The anatomy of a DQG certificate for ClSF with S–F at 2.3 Å, (4e, 4o)

The model geometry is Cs, with these bond lengths in Å: S–F 1.62; S–Cl 2.03. Angle: Cl–S–F 101°. From there S–F is set to 2.3 Å, the pieces moving rigidly. H is the Coulomb Hamiltonian of 4 electrons in the 4 natural orbitals of a ¹A′ CASSCF/cc-pVDZ solution, with 19 inner orbitals (14 a′, 5 a″) kept full. This finite model is defined by its integrals in double precision, and its lower bounds say nothing about the continuum.

Orbitals (Cs labels; main atomic weights):
1 (a′): σ(S–Cl); Cl 3p 58%, S 3p 39%
2 (a′): σ(S–F); F 2p 60%, S 3p 38%
3 (a′): σ*(S–F); S 3p 55%, F 2p 39%
4 (a′): σ*(S–Cl); S 3p 50%, Cl 3p 37%

The determinant Φ with occupations |2200⟩ lies at −956.2937 hartree. E is H's lowest singlet eigenvalue, in millihartree (mEh) from there, and −E will be called the correlation energy. Which spin and symmetry blocks of the D, Q and G conditions carry the lower bound, and which squares hold its slack?

Energy bounds are rounded outwards (lower ones down, upper ones up). The gaps and percentages that follow come from the printed numbers, except the channels' shares in Φ and Ψ, which are rounded to add up to 100%.

⟨H⟩ is linear in the one- and two-electron density matrices (the moments), so its minimum under conditions that every state obeys is a lower bound, here certified in interval arithmetic. The minimizing moments are called the optimum. With annihilators a, occupations n = a†a and their total N, ⟨B†B⟩ ≥ 0 for any linear combination B of monomials aa (D), a†a† (Q) or a†a (G). For aaa (T1) or a†aa (T2), the three-electron terms cancel in ⟨B†B + BB†⟩ ≥ 0. T2′ is ⟨B†B + CC†⟩ ≥ 0, where C is of type a†aa and B adds single annihilators to it. The moments are spin-invariant, and obey the sum rules ⟨X(N − 4)⟩ = ⟨XS_z⟩ = 0 for X = 1 or a†a. So the 4 electrons form 3 singlet and 3 triplet pairs, as do the 4 holes. The singlet operators are P(p,q) = (a_p↑a_q↓ + a_q↑a_p↓)/√2, P(p,p) = a_p↑a_p↓ and C(p,q) = (a†_p↑a_q↑ + a†_p↓a_q↓)/√2, and the triplets are represented by R(p,q) = a_p↑a_q↑ and M(p,q) = a†_p↑a_q↓. Each condition thus splits into a singlet and a triplet channel, which are matrices with a row for each operator.

Full CI (20 ¹A′ functions) gives a state Ψ with the leading weights |2200⟩ 0.822, |2020⟩ 0.158, |0202⟩ 0.015, |0022⟩ 0.0029, |1111⟩ 0.0015 and occupations 1.962, 1.676, 0.324, 0.038. Ψ proves E ≤ −117.2964 and is numerically exact, so a lower bound's gap to that is its own slack. DQG gives E ≥ −118.560 in 0.08 s, a gap of 1.2636 mEh, or 1.1% of the correlation energy.

The multipliers found write H − L = Σ w B†B, with L the bound and w ≥ 0 in mEh, up to the sum rules and the spin average. So in Φ the squares add up to −L = 118.56 mEh. These are the largest, with the leading terms of each normalized B (all such details are uncertified).
block | terms of B that annihilate Φ | its other terms | w | ⟨B†B⟩ in Φ | product
G triplet A′ | 0.85 M(2,3) + 0.27 M(3,3) − 0.24 M(2,2) + … | −0.37 M(3,2) + … | 290 | 0.14 | 40.6
G singlet A′ | 0.50 C(2,3) − 0.42 C(4,4) + 0.39 C(3,3) + … | −0.39 C(1,1) + 0.39 C(2,2) + 0.21 C(3,2) + … | 763 | 0.045 | 34.3
G singlet A′ | 0.92 C(1,4) − 0.30 C(2,3) + … | −0.16 C(3,2) + 0.14 C(4,1) − 0.05 C(2,2) + 0.04 C(1,1) + … | 542 | 0.045 | 24.4
D singlet A′ | 0.71 P(3,3) − 0.55 P(2,3) + 0.23 P(4,4) + … | 0.31 P(2,2) + 0.05 P(1,1) + … | 81.9 | 0.10 | 8.19
That is 91% of the sum.

In Ψ they add up to the gap, and the bound would be exact if every B annihilated Ψ. These are the largest there.
block | terms of B that annihilate Φ | its other terms | w | ⟨B†B⟩ in Ψ | product
G singlet A′ | 0.51 C(3,4) + 0.50 C(1,2) + 0.47 C(2,3) + … | −0.21 C(2,2) + 0.21 C(1,1) + 0.20 C(3,2) + … | 37.7 | 0.0091 | 0.343
G singlet A′ | 0.92 C(1,4) − 0.30 C(2,3) + … | −0.16 C(3,2) + 0.14 C(4,1) − 0.05 C(2,2) + 0.04 C(1,1) + … | 542 | 0.00025 | 0.136
G singlet A′ | 0.50 C(2,3) − 0.42 C(4,4) + 0.39 C(3,3) + … | −0.39 C(1,1) + 0.39 C(2,2) + 0.21 C(3,2) + … | 763 | 0.00016 | 0.122
G triplet A′ | 0.96 M(1,4) + 0.21 M(1,1) + … | −0.13 M(4,1) + 0.03 M(3,2) + … | 357 | 0.00033 | 0.118
That is 57% of the sum.

Each channel's share of those two sums, over all its squares before rounding, and the bound without it:
channel | rows | in Φ | in Ψ | E ≥ without it | factor on the gap
D singlet | 10 | 7% | 12% | −119.52 | ×1.76
D triplet | 6 | < 1% | 3% | −118.560 | ×1.00
Q singlet | 10 | 2% | 9% | −118.948 | ×1.31
Q triplet | 6 | < 1% | 3% | −118.560 | ×1.00
G singlet | 16 | 51% | 47% | −153.3 | ×28.5
G triplet | 16 | 40% | 26% | −119.84 | ×2.01

Without the G singlet, the optimum violates G, for example on orbitals 1 [σ(S–Cl)], 2 [σ(S–F)], 3 [σ*(S–F)] and 4 [σ*(S–Cl)]. Take B₁ = a†₃↓a₂↓, B₂ = a†₂↑a₃↑ and B₃ = a†₁↑a₄↑.
rounded mean of | Ψ | optimum
B₁†B₁ = n₂↓(1−n₃↓) = n₂↓ − n₂↓n₃↓ | 0.837 | 0.834
B₂†B₂ = (1−n₂↑)n₃↑ = n₃↑ − n₂↑n₃↑ | 0.162 | 0.166
B₃†B₃ = (1−n₁↑)n₄↑ = n₄↑ − n₁↑n₄↑ | 0.018 | 0.053
B₁†B₂ = a†₂↓a₃↓a†₂↑a₃↑ = a†₂↑a†₂↓a₃↓a₃↑ | −0.367 | −0.372
B₁†B₃ = a†₂↓a₃↓a†₁↑a₄↑ = −a†₁↑a†₂↓a₄↑a₃↓ | 0.019 | 0.194
B₂†B₃ = a†₃↑a₂↑a†₁↑a₄↑ = −a†₁↑a†₃↑a₄↑a₂↑ | −0.011 | 0.028
For B = B₁ + 2B₂ − 2B₃, the last column gives ⟨B†B⟩ = 0.834 + 4×0.166 + 4×0.053 − 4×0.372 − 4×0.194 − 8×0.028 = −0.778, against 0.101 in Ψ.

Without the G triplet, the optimum violates G, for example on orbitals 1 [σ(S–Cl)], 2 [σ(S–F)], 3 [σ*(S–F)] and 4 [σ*(S–Cl)]. Take B₁ = a†₃↑a₂↓, B₂ = a†₂↑a₃↓ and B₃ = a†₁↑a₄↓.
rounded mean of | Ψ | optimum
B₁†B₁ = n₂↓(1−n₃↑) = n₂↓ − n₂↓n₃↑ | 0.837 | 0.838
B₂†B₂ = (1−n₂↑)n₃↓ = n₃↓ − n₂↑n₃↓ | 0.162 | 0.162
B₃†B₃ = (1−n₁↑)n₄↓ = n₄↓ − n₁↑n₄↓ | 0.018 | 0.021
B₁†B₂ = a†₂↓a₃↑a†₂↑a₃↓ = −a†₂↑a†₂↓a₃↓a₃↑ | 0.367 | 0.368
B₁†B₃ = a†₂↓a₃↑a†₁↑a₄↓ = −a†₁↑a†₂↓a₄↓a₃↑ | −0.018 | −0.071
B₂†B₃ = a†₃↓a₂↑a†₁↑a₄↓ = −a†₁↑a†₃↓a₄↓a₂↑ | −0.010 | −0.019
For B = B₁ − 2B₂ + B₃, the last column gives ⟨B†B⟩ = 0.838 + 4×0.162 + 0.021 − 4×0.368 − 2×0.071 + 4×0.019 = −0.031, against 0.039 in Ψ.

Without the D singlet, the optimum violates D, for example on orbitals 2 [σ(S–F)], 3 [σ*(S–F)] and 4 [σ*(S–Cl)]. Take B₁ = a₂↓a₂↑, B₂ = a₃↓a₃↑ and B₃ = a₄↓a₄↑.
rounded mean of | Ψ | optimum
B₁†B₁ = n₂↑n₂↓ | 0.837 | 0.837
B₂†B₂ = n₃↑n₃↓ | 0.161 | 0.163
B₃†B₃ = n₄↑n₄↓ | 0.018 | 0.021
B₁†B₂ = a†₂↑a†₂↓a₃↓a₃↑ | −0.367 | −0.368
B₁†B₃ = a†₂↑a†₂↓a₄↓a₄↑ | −0.001 | −0.019
B₂†B₃ = a†₃↑a†₃↓a₄↓a₄↑ | 0.001 | −0.025
For B = B₁ + 2B₂ + 2B₃, the last column gives ⟨B†B⟩ = 0.837 + 4×0.163 + 4×0.021 − 4×0.368 − 4×0.019 − 8×0.025 = −0.175, against 0.089 in Ψ.

Without the Q singlet, the optimum violates Q, for example on orbitals 1 [σ(S–Cl)], 2 [σ(S–F)] and 3 [σ*(S–F)]. Take B₁ = a†₃↑a†₃↓, B₂ = a†₂↑a†₂↓ and B₃ = a†₁↑a†₁↓.
rounded mean of | Ψ | optimum
B₁†B₁ = (1−n₃↑)(1−n₃↓) = 1 − n₃↑ − n₃↓ + n₃↑n₃↓ | 0.837 | 0.837
B₂†B₂ = (1−n₂↑)(1−n₂↓) = 1 − n₂↑ − n₂↓ + n₂↑n₂↓ | 0.161 | 0.161
B₃†B₃ = (1−n₁↑)(1−n₁↓) = 1 − n₁↑ − n₁↓ + n₁↑n₁↓ | 0.018 | 0.020
B₁†B₂ = a₃↓a₃↑a†₂↑a†₂↓ = a†₂↑a†₂↓a₃↓a₃↑ | −0.367 | −0.367
B₁†B₃ = a₃↓a₃↑a†₁↑a†₁↓ = a†₁↑a†₁↓a₃↓a₃↑ | −0.004 | −0.029
B₂†B₃ = a₂↓a₂↑a†₁↑a†₁↓ = a†₁↑a†₁↓a₂↓a₂↑ | 0.002 | −0.018
For B = B₁ + 2B₂ + 2B₃, the last column gives ⟨B†B⟩ = 0.837 + 4×0.161 + 4×0.020 − 4×0.367 − 4×0.029 − 8×0.018 = −0.167, against 0.085 in Ψ.

Adding three-index channels to DQG, one at a time:
added | rows | E ≥ | gap closed | seconds
T1 doublet | 20 | −117.4129 | 91% | 0.09
T1 quartet | 4 | −118.560 | 0% | 0.06
T2′ doublet | 68 | −117.3083 | 99.1% | 0.2
T2′ quartet | 24 | −117.4129 | 91% | 0.09
all four | 116 | −117.3065 | 99.2% | 0.2